Three-photon Rabi model with a Stark term and a Kerr term: lowest level of a sector

A doublet (σz = ±1, σ₊ = σ₋† = |↑⟩⟨↓|) couples to an untruncated oscillator a. In units of a's quantum,
H = a†a + σz + 0.5σz a†a + 0.1a†²a² + 0.1(a³ + a†³)(σ₊ + σ₋).
Enclose the lowest energy E among the states that H connects to |1,↓⟩ (one quantum).

Bounds are rounded outwards (lower ones down, upper ones up). Gaps, misses and percentage errors come from the printed numbers.

a³σ₊ annihilates |1,↓⟩, and a†³σ₊ and a†³σ₋ alternately generate |1,↓⟩, |4,↑⟩, |7,↓⟩, |10,↑⟩, |13,↓⟩, …. In this chain d(n) = ⟨n|H|n⟩ and β(n) = ⟨n−1|H|n⟩², counting sites from 0.
|6j+1,↓⟩: d(2j) = (6j+1) − 1 − 0.5(6j+1) + 0.1(6j+1)(6j) = 3.6j² + 3.6j − 0.5, β(2j) = 0.01(6j+1)(6j)(6j−1).
|6j+4,↑⟩: d(2j+1) = (6j+4) + 1 + 0.5(6j+4) + 0.1(6j+4)(6j+3) = 3.6j² + 13.2j + 8.2, β(2j+1) = 0.01(6j+4)(6j+3)(6j+2).
Thus d = −0.5, 8.2, 6.7, 25, 21.1, 49, 42.7, 80.2, … and β = 0, 0.24, 2.1, 7.2, 17.16, 33.6, 58.14, 92.4, ….

For any weight q > 0, a link can lower the energy by at most qψ(n)² + (β/q)ψ(n−1)², by a completed square. So H ≥ diag R, with R(n) = d(n) − q(n) − β(n+1)/q(n+1) and q(0) = 0. The weights q(2j) = 0.1(6j+1)(6j) and q(2j+1) = 0.1(6j+4)(6j+3) give
R(2j) = 3.6j² + 3.6j − 0.5 − 0.1(6j+1)(6j) − 0.1(6j+2) = 2.4j − 0.7,
R(2j+1) = 3.6j² + 13.2j + 8.2 − 0.1(6j+4)(6j+3) − 0.1(6j+5) = 8.4j + 6.5.
So R = −0.7, 6.5, 1.7, 14.9, 4.1, … and E ≥ R(0) = −0.7.

Now keep sites 0 to 3 exact. Beyond site 3, R(n) ≥ R(4) = 4.1 ≥ x = −0.5286, so there the pivots of H − x, eliminated inwards by p(n) = d(n) − x − β(n+1)/p(n+1), are at least q(n). From q(4) = 15.6, rounding down:
p(3): 25.5286 − 17.16/15.6 → 24.4286
p(2): 7.2286 − 7.2/24.4286 → 6.9338
p(1): 8.7286 − 2.1/6.9338 → 8.4257
p(0): 0.0286 − 0.24/8.4257 → 0.0001
All are positive, so E ≥ −0.5286. The state ψ = (100, −6, 1) has Σψ² = 10037 and Σdψ² = −5000 + 295.2 + 6.7 = −4698.1, and the links subtract 2(600√0.24 + 6√2.1) ≥ 605.2, so ⟨H⟩ ≤ (−4698.1 − 605.2)/10037 ≤ −0.5283.

The coupling lowers the level by S = d(0) − E ≈ 0.0285. Each row is a separate certificate, whose pivots keep more digits than the worked ones.
last site kept | lower (pivots) | upper (chain cut there) | gap/S | time
1 | −0.5292 | −0.5274 | 0.063 | 5 ms
2 | −0.52857 | −0.52844 | 0.0046 | 5 ms
3 | −0.5284846 | −0.5284826 | 7.0e-5 | 6 ms
4 | −0.528484116 | −0.528484020 | 3.4e-6 | 5 ms

The bound −0.7 misses by 602% of S, of which 14% is ⟨R⟩ − R(0) and 86% the dropped squares. Uncertified, ⟨a†a⟩ ≈ 1.01 and ⟨σz⟩ ≈ −0.993.

Second-order perturbation theory about site 0 gives −0.5 − 0.24/8.7 ≈ −0.527586, which is too high by 3.2% of S. Fourth order adds (0.24/8.7²)(0.24/8.7 − 2.1/7.2) ≈ −0.000837, and the sum, −0.528423, is too high by 0.21% of S. Without the odd links (rotating-wave approximation) the lowest level is the unpaired |1,↓⟩, at −0.5, which is too high by 100% of S.

With the couplings scaled by λ, new round weights, and the miss and S taken from each row's upper bound:
λ | bound from the least R | E | its miss/S
0.25 | −0.51250 | [−0.50173, −0.50172] | 627%
0.5 | −0.55000 | [−0.50695, −0.50694] | 620%
1.5 | −0.9500 | [−0.5671, −0.5670] | 572%
2 | −1.300 | [−0.630, −0.629] | 520%
3 | −3.020 | [−1.122, −1.121] | 306%